The least central charge that holds a charge −1/16 of mass 96 beside an electron, in an S state

In continuous space, with ħ = 1, take particle 1 of mass 1 and charge −1, particle 2 of mass 96 and charge −1/16, and a fixed centre of charge Z:
H = p₁²/2 + p₂²/192 − Z/r₁ − 0.0625Z/r₂ + 0.0625/r₁₂,
with r₁ and r₂ measured from the centre. The sector with L = 0 and even parity has a level below the 1s energy of particle 1 and the centre exactly when Z exceeds a critical value Z*. Enclose Z*.

Bounds are rounded outwards (lower ones down, upper ones up), with the final value of Z rounded down. Gaps come from the printed numbers, as does the percentage, which is rounded down.

Scaling. In the Bohr units of particle 1 and the centre, with λ = 1/Z, binding means that M(λ) = p₁²/2 + (1/96)p₂²/2 − 1/r₁ − 0.0625/r₂ + 0.0625λ/r₁₂ + ½ has a negative level. M rises with λ, so one trial function bounds λ* = 1/Z* from below. An upper bound needs a proof that M ≥ 0.

Counting levels. With Π the projector on particle 1's 1s state, Cauchy–Schwarz gives 1/r₁₂ ≥ Π/d(r₂), where d(r) = r + 1/r − (1/r + ½)exp(−2r) is the mean of r₁₂ in that state. Outside Π, M is then at least ½ − ⅛ − 0.1875 = 0.1875. So M has no more negative levels than p²/192 + v in the s wave, with v = (1/16)(λ/d − 1/r). At λ = 1.395, v is −0.070, −0.014, 0.0039, 0.0049, 0.0029 and 0.0015 at r = 0.5, 1, 2, 4, 8 and 16. By Sturm's theorem, the nodes of the zero-energy solution in a step potential below v bound the number of levels:
λ | nodes at r | levels, at most
1 | 0.33, 1.4, 8.9 | 3
1.39 | 0.34, 3.7 | 2
1.395 | 0.34 | 1
1.415 | 0.34 | 1
4.6 | none | 0
The projection alone thus gives λ* ≤ 4.6.

Temple's bound for a coupling. M = M(1.395) has at most one negative direction, so any ψ with ⟨M⟩ < 0 gives M ≥ −|Mψ⟩⟨Mψ|/|⟨M⟩|. Cauchy–Schwarz bounds |Mψ⟩⟨Mψ| by K × 0.0625/r₁₂, with K = ⟨Mψ|16r₁₂|Mψ⟩. Hence λ* ≤ 1.395 + K/|⟨M⟩|, while any ψ gives λ* ≥ 1.395 − ⟨M⟩/⟨0.0625/r₁₂⟩. The two sides are optimized separately and evaluated in interval arithmetic, among
ψ = P(Ω) exp(−r₁ − 5.3r₂) + P(Ω − 1) exp(−1.2r₁ − 13r₂),
where each P(n) is any polynomial of degree n in r₁, r₂, r₁₂ (absent for n < 0).
Ω | terms | λ* ≥ | λ* ≤ | gap/(λ* − 1) | seconds
0 | 1 | 3.1 | 6.1 | 1.2 | 0.01
1 | 5 | 3.44 | 3.70 | 0.11 | 0.01
2 | 14 | 3.464 | 3.475 | 0.0045 | 0.02
3 | 30 | 3.4645 | 3.4663 | 7.3e-4 | 0.06
4 | 55 | 3.46454 | 3.46483 | 1.2e-4 | 0.2
5 | 91 | 3.46454 | 3.46474 | 8.1e-5 | 0.6
6 | 140 | 3.46454 | 3.46466 | 4.9e-5 | 2
7 | 204 | 3.464546 | 3.464619 | 3.0e-5 | 4
8 | 285 | 3.464546 | 3.464595 | 2.0e-5 | 8
9 | 385 | 3.464547 | 3.464580 | 1.3e-5 | 20
At Ω = 0, for example, the upper bound's function has ⟨M⟩ ≈ −0.102 and K ≈ 0.472. Gaps are divided by λ* − 1 ≈ 2.46. The best bounds give 0.2886352 ≤ Z* ≤ 0.2886381.

What mattered at Ω = 7:
restriction | terms | λ* ≥ | λ* ≤ | gap/(λ* − 1)
no r₁₂ in P | 64 | 3.44 | 3.72 | 0.11
only even powers of r₁₂ | 120 | 3.463 | 3.539 | 0.031
P linear in r₁₂ | 113 | 3.4645 | 3.4657 | 4.9e-4
without exp(−1.2r₁ − 13r₂) | 120 | 3.464546 | 3.464629 | 3.4e-5

What follows. Binding survives a net Coulomb repulsion at long range, down to a central charge at least 71.13% below 1. In the last four rungs the best trial function at its threshold has ⟨r₁₂⟩ = 1.91, 1.91, 1.91 and 1.91 (uncertified), and in the last ⟨1/r₁₂⟩ = 0.770. For Z between Z* and 0.716 the sector has exactly one bound level.